Temple's bound for an excited level of LiH₃⁵⁺ as a centred triangle

Nucleus 1 (charge 3) is at (0,0,0); nuclei 2–4 (charge 1) are at height z = 0, 4 from the z axis, at azimuths 0°, 120° and 240°. They are held fixed. An electron in ℝ³, at distances r₁, …, r₄ from them, has H = −½Δ − 3/r₁ − 1/r₂ − 1/r₃ − 1/r₄ in atomic units. We enclose the lowest level E that transforms like z under D₃h, about the centroid, from a trial function's mean ⟨H⟩ and variance σ².

Bounds are rounded outwards (lower ones down, upper ones up), and gaps come from the printed numbers. Each basis's ⟨H⟩ and Eckart's numerator are rounded up, and ρ and Eckart's denominator down.

The point group D₃h makes the sites within {2–4} equivalent. The distances, which the sums use unrounded, are
site | to 1 | to 2 | to 3 | to 4 | others' charge/distance, summed
1 | 0 | 4 | 4 | 4 | 0.750
2 | 4 | 0 | 6.93 | 6.93 | 1.04

All trial functions below have E's symmetry. If ρ is at most the next level of that symmetry, then ⟨(H−E)(H−ρ)⟩ ≥ 0, so E ≥ ⟨H⟩ − σ²/(ρ − ⟨H⟩) once ⟨H⟩ < ρ. Birman–Schwinger with N Sturmian shells on each of the 4 sites and a bounded tail certifies these floors under the first three such levels:
N | lowest | second | third | time
2 | −3.13 | −2.35 | −2.01 | 10 ms
4 | −2.22 | −1.38 | −1.13 | 10 ms
6 | −1.95 | −1.22 | −0.917 | 10 ms
8 | −1.89 | −1.16 | −0.880 | 20 ms
12 | −1.86 | −1.13 | −0.870 | 0.1 s
20 | −1.848 | −1.122 | −0.8678 | 2.1 s
So take ρ = −1.13.

Now give each site Gaussians with exponents 0.025×2.5ʲ, j = 0–16 for p, 0–7 for d and 2–5 for f, and keep their combinations of that symmetry; the interval integrals take 1.8 s. Temple uses the Ritz vector, and Lehmann's bound is Temple's maximized over the basis, which grows in j or in angular momentum, whichever gives the smaller σ². The split is the percentage of σ² within 0.08 of a site, from 0.08 to 0.8, and beyond 0.8 (uncertified).
basis | size | ⟨H⟩ | σ² ≤ | split | Temple | Lehmann | its gap/(−E)
p, j≤4 | 10 | −1.8252 | 0.195 | 1/83/16 | −2.106 | −1.886 | 3.3%
p, j≤6 | 14 | −1.8446 | 0.0322 | 17/79/4 | −1.890 | −1.870 | 1.4%
p, j≤8 | 18 | −1.84503 | 0.00371 | 54/17/29 | −1.8503 | −1.8500 | 0.27%
p, j≤11 | 24 | −1.84503 | 0.00116 | 4/1/95 | −1.8467 | −1.8465 | 0.080%
pd, j≤11 | 32 | −1.84528 | 0.000945 | 5/3/92 | −1.8467 | −1.8465 | 0.066%
pdf, j≤11 | 44 | −1.845645 | 0.000250 | 19/5/76 | −1.84600 | −1.84595 | 0.017%
pdf, j≤16 | 54 | −1.845645 | 0.000206 | 1/6/93 | −1.84594 | −1.84589 | 0.013%
In the last row Temple's bound is 0.000206/0.716 ≈ 0.00029 under ⟨H⟩, and beats the Sturmian floor −1.848.

Raising the top exponent from 6.1 to 38 divides σ² by 8.7 and lifts Temple's bound by 0.040, while the unrounded ⟨H⟩ moves by 0.0004. In the row p, j≤4, Lehmann's vector cuts Temple's error, measured from −1.845645, 6.5-fold although only 45% of it is the wanted state; 54% is the last row's second Ritz state, at −1.12.

Leaving out some of the 54 functions moves the two unrounded bounds as follows:
left out | ⟨H⟩ rises by | Lehmann falls by
j>8 | 4.3×10⁻⁶ | 0.0030
exponents up to 0.0625 | 2.3×10⁻⁵ | 8.3×10⁻⁶
d | 9.3×10⁻⁵ | 0.00014
f | 0.00036 | 0.00048
those on {1} | 0.42 | 0.063
those on {2–4} | 0.00021 | 0.00023

The second level's floor from N = 2, −2.35, is under E itself and can't serve as ρ. With ρ = −1.38 from N = 4, Temple's last gap would be 0.00044 in place of 0.00029. Lehmann's method with two levels under ρ = −0.868 gives E ≥ −1.84582. Its floor for the second level of this symmetry, with the second Ritz value, puts that level in [−1.1212, −1.1193], which is [0.7244, 0.7266] above E. By Eckart's inequality, at most (⟨H⟩ − E)/(ρ − E) ≤ 0.00018/0.715 ≤ 0.00026 of the last Ritz vector's squared norm lies outside the true state. Altogether −1.84582 ≤ E ≤ −1.845645.